Stacking of close-packed layers, with J₁, J₂, J₄ and K

An infinite stack of close-packed layers has each layer in position A, B or C, unlike the one below. Let σᵢ = +1 if the step to layer i is A→B, B→C or C→A, and −1 otherwise. The energy is the sum over i of w = −J₁σᵢ₋₁σᵢ − J₂σᵢ₋₂σᵢ − J₄σᵢ₋₄σᵢ − Kσᵢ₋₅σᵢ₋₃σᵢ₋₂σᵢ. Bound the least energy per layer, E₀, over all sequences, for (J₁, J₂, J₄, K) = (3, −2, −2, −3) and (−1, 2, −1, −2).

Call a layer h if its two neighbours have the same position, and c otherwise. Then σ changes sign exactly at the h layers, so the letters fix every term. A sequence is a walk v → v′ on 16 states, the last four symbols, and w(x) is the cost of appending x. For any function u, u(v′) − u(v) telescopes, so E₀ ≥ min [w + u(v′) − u(v)] over all steps. Any cycle's mean cost is an upper bound, and the best u reaches the minimum mean cycle.

For (3, −2, −2, −3), no step is cheaper than appending c to ccch, so E₀ ≥ −3 − 2 − 2 − 3 = −10. Howard's policy iteration chooses one step p from each state, at first the cheapest. It keeps the best cycle, reroutes the states that miss it, and solves u(v) = w − (cycle mean) + u(v′) along p. The next round takes the steps of least w + u(v′). The table gives each round's p, after rerouting, and its u.

v | w(c) | w(h) | p₁ | u₁ | p₂ | u₂
cccc | 4 | −4 | h | 0 | h | 0
ccch | −10 | 10 | c | −2/5 | c | −2/5
cchc | 0 | 0 | c | 26/5 | c | 26/5
cchh | −6 | 6 | c | 38/5 | c | 12/5
chcc | −6 | 6 | c | 4/5 | c | 4/5
chch | 0 | 0 | c | 18/5 | c | 18/5
chhc | −2 | 2 | c | 46/5 | h | 4
chhh | −4 | 4 | c | −8/5 | c | −8/5
hccc | −2 | 2 | c | 12/5 | c | 12/5
hcch | −4 | 4 | c | 28/5 | c | 28/5
hchc | −6 | 6 | c | −4/5 | c | −4/5
hchh | 0 | 0 | c | 68/5 | h | 14/5
hhcc | 0 | 0 | c | 34/5 | c | 34/5
hhch | −6 | 6 | c | −12/5 | c | −12/5
hhhc | 4 | −4 | h | −2 | h | −2
hhhh | −10 | 10 | c | −38/5 | c | −38/5

Gaps are relative to the full range of the energy per layer, from the minimum to the maximum mean cycle, 72/5.
Round 1: repeating (hcccc) = 10H gives E₀ ≤ −22/5. The worst step, hchh → chhh, gives E₀ ≥ −8/5 − 68/5 = −76/5, a gap of 75%.
Round 2: repeating (hcccc) = 10H gives E₀ ≤ −22/5. Take u = u₂. Then no excess Δ = w + u(v′) − u(v) + 22/5 is negative:

v | u | Δ(c) | Δ(h)
cccc | 0 | 42/5 | 0
ccch | −2/5 | 0 | 86/5
cchc | 26/5 | 0 | 14/5
cchh | 12/5 | 0 | 32/5
chcc | 4/5 | 0 | 76/5
chch | 18/5 | 0 | 18/5
chhc | 4 | 26/5 | 0
chhh | −8/5 | 0 | 12/5
hccc | 12/5 | 0 | 18/5
hcch | 28/5 | 0 | 26/5
hchc | −4/5 | 0 | 74/5
hchh | 14/5 | 28/5 | 0
hhcc | 34/5 | 0 | 16/5
hhch | −12/5 | 0 | 78/5
hhhc | −2 | 86/5 | 0
hhhh | −38/5 | 0 | 72/5

Δ vanishes along ccch → cchc → chcc → hccc → cccc → ccch, which repeats (cccch), the polytype 10H with layers ABCABCBACB, so E₀ = (3J₄ + 3K − 3J₁ − J₂)/5 = −22/5. No other cycle ties. A cheapest fault, …(cccch) chcccch (cccch)…, pays 14/5 on cchc → chch. Now vary J₂ alone. As E₀ is concave, certificates at the crossings and limits (not shown) prove the whole table.

a ground state | E₀ | range
(ch) = 4H | 5 + J₂ | J₂ ≤ −23/2
(ccchch) = 18R | (J₂ − 8)/3 | −23/2 ≤ J₂ ≤ −11/2
(cccchch) = 7H | (J₂ − 26)/7 | −11/2 ≤ J₂ ≤ −19/6
(cccch) = 10H | (−24 − J₂)/5 | −19/6 ≤ J₂ ≤ 17/2
(c) = 3C | 2 − J₂ | J₂ ≥ 17/2

For (−1, 2, −1, −2), no step is cheaper than appending h to chch, so E₀ ≥ −1 − 2 − 1 − 2 = −6.

v | w(c) | w(h) | p₁ | u₁ | p₂ | u₂
cccc | 2 | −2 | h | 0 | h | 0
ccch | 0 | 0 | c | −4/5 | c | −4/5
cchc | 0 | 0 | h | −18/5 | h | −18/5
cchh | 2 | −2 | h | 4/5 | h | 4/5
chcc | −4 | 4 | c | −2/5 | c | −2/5
chch | 6 | −6 | h | −32/5 | h | −32/5
chhc | −2 | 2 | c | 22/5 | h | 12/5
chhh | 4 | −4 | h | 0 | h | 0
hccc | −2 | 2 | c | 4/5 | c | 4/5
hcch | 4 | −4 | h | −2/5 | h | −2/5
hchc | −4 | 4 | c | −8/5 | c | −8/5
hchh | 6 | −6 | h | −16/5 | h | −16/5
hhcc | 0 | 0 | c | 18/5 | h | 12/5
hhch | 2 | −2 | h | −12/5 | h | −12/5
hhhc | 2 | −2 | h | −8/5 | h | −8/5
hhhh | 0 | 0 | c | 6/5 | c | 6/5

Gaps are relative to the full range, 39/5.
Round 1: repeating (hchhh) = 15R gives E₀ ≤ −14/5. The worst step, chhc → hhch, gives E₀ ≥ 2 − 12/5 − 22/5 = −24/5, a gap of 26%.
Round 2: repeating (hchhh) = 15R gives E₀ ≤ −14/5. Take u = u₂. Then no excess Δ = w + u(v′) − u(v) + 14/5 is negative:

v | u | Δ(c) | Δ(h)
cccc | 0 | 24/5 | 0
ccch | −4/5 | 0 | 22/5
cchc | −18/5 | 6 | 0
cchh | 4/5 | 32/5 | 0
chcc | −2/5 | 0 | 34/5
chch | −32/5 | 68/5 | 0
chhc | 12/5 | 4/5 | 0
chhh | 0 | 26/5 | 0
hccc | 4/5 | 0 | 16/5
hcch | −2/5 | 18/5 | 0
hchc | −8/5 | 0 | 2
hchh | −16/5 | 72/5 | 0
hhcc | 12/5 | 6/5 | 0
hhch | −12/5 | 28/5 | 0
hhhc | −8/5 | 44/5 | 0
hhhh | 6/5 | 0 | 14/5

Δ vanishes along hhhh → hhhc → hhch → hchh → chhh → hhhh, which repeats (chhhh), the polytype 15R with layers ABCBCBCACACABAB, so E₀ = (3J₁ − J₂ + 3J₄ + 3K)/5 = −14/5. No other cycle ties. A cheapest fault, …(chhhh) h (chhhh)…, pays 14/5 on hhhh → hhhh. Now vary J₂ alone.

a ground state | E₀ | range
(ch) = 4H | 3 + J₂ | J₂ ≤ −13/2
(chchhh) = 6H | (J₂ − 4)/3 | −13/2 ≤ J₂ ≤ −7/2
(ccchchhhhch) = 33R | (J₂ − 24)/11 | −7/2 ≤ J₂ ≤ −5/3
(cccchchhhhch) = 36R | −7/3 | −5/3 ≤ J₂ ≤ −1/3
(chhhh) = 15R | (−12 − J₂)/5 | −1/3 ≤ J₂ ≤ 11/2
(h) = 2H | 2 − J₂ | J₂ ≥ 11/2